Frustrating spins 1/2 on an 8-site fragment of the face-centred cubic lattice

All 8 sites have spin s = 1/2. H = Σ J Sᵢ·Sⱼ over 16 bonds:
J = 4 on 1–3, 2–3, 3–5, 3–7, 4–8, 6–8
J = 1 on 3–8
J = x on 1–2, 1–5, 2–7, 3–4, 3–6, 4–6, 5–7, 5–8, 7–8
As x rises from 0, bound the first point x* at which the ground state's total spin changes.

Bounds are rounded outwards (lower ones down, upper ones up), and the intercepts and slopes of the states' lines are rounded up. Percentages come from the printed bounds.

Write H = A + xB. For x ≤ 0, Lieb–Mattis applies to the sublattices {1,2,5,7,8} and {3,4,6}, of spins 5×1/2 = 5/2 and 3×1/2 = 3/2, so S = 1. Let E be the lowest energy with S = 1, and F that of the other 4 sectors. Certified diagonalization (<0.1 s) gives, at x = 0:
S | multiplets | energy ≥ | slope ⟨B⟩ ≤
0 | 14 | −8.103 | −0.228
1 | 28 | −10.100 | 1.899
2 | 20 | −9.966 | 1.000
3 | 7 | −4.195 | 1.464
4 | 1 | 6.249 | 2.251

Split B into solvable pieces, with S(…) summing spins:
  0.5 S₁·S(2,5) ≥ −0.5×(1/2)×(1 + 1) = −0.5; likewise S₂·S(1,7)
  0.5 S(3,4,6)² ≥ 0.5×(1/2)×(3/2) = 0.375
  0.5 S(5,7,8)² ≥ 0.5×(1/2)×(3/2) = 0.375
  0.5 S₁·S₅ ≥ −0.5×(1/2)×(1/2 + 1) = −0.375; likewise S₂·S₇
Pairs in several pieces get their full J: 2×0.5 = 1 on 1–2, 1–5 (and pairs equivalent by symmetry). Subtract the squares' s(s+1) terms, 3×0.75 = 2.25. So B ≥ −2×0.5 + 0.375 + 0.375 − 2×0.375 − 2.25 = −3.25. By Weyl, F ≥ −9.966 − 3.25x while E's state at x = 0 gives E ≤ −10.099 + 1.899x, so x* ≥ 0.133/5.149 ≥ 0.0258.

E and F are concave, so they lie above their chords and below their states' lines ⟨A⟩ + x⟨B⟩. The spin holds while one of E's lines is under F's chords, and has changed once one of F's lines is under E's chords. A coarse scan first finds the spin changed at x = 0.5, so start there.
x = 0.5: E ≥ −9.18 with line −10.062 + 1.768x, and F ≥ −9.517 (S = 2) with line −9.915 + 0.799x.
  −10.099 + 1.899x minus F's chord is −0.133 at 0 and 0.3675 at 0.5, so x* ≥ 0.5×0.133/0.5005 ≥ 0.132.
  S = 2's line from x = 0, −9.965 + 1x, minus E's chord is 0.135 at 0 and −0.285 at 0.5, so x* ≤ 0.5×0.135/0.42 ≤ 0.161.
x = 0.15: E ≥ −9.8173 with line −10.0975 + 1.8687x, and F ≥ −9.8206 (S = 2) with line −9.9615 + 0.9395x.
  −10.0975 + 1.8687x minus F's chord is −0.1315 at 0 and 0.003405 at 0.15, so x* ≥ 0.15×0.1315/0.134905 ≥ 0.1462.
  −9.9615 + 0.9395x minus E's chord is 0.1385 at 0 and −0.003275 at 0.15, so x* ≤ 0.15×0.1385/0.141775 ≤ 0.1466.

So 0.1462 ≤ x* ≤ 0.1466. The width is 0.27% of the lower end, and Weyl's bound reached 18% of that end. To first order in x, S = 2 would cross at (−9.966 + 10.1)/(1.899 − 1) ≈ 0.149. Classical spins start to cant near 0.235. Further diagonalization finds a ground state with S = 2 at x = 0.147, 0.5 and 1; S = 1 at x = 1.5 and 2; S = 0 at x = 3, 5 and 10.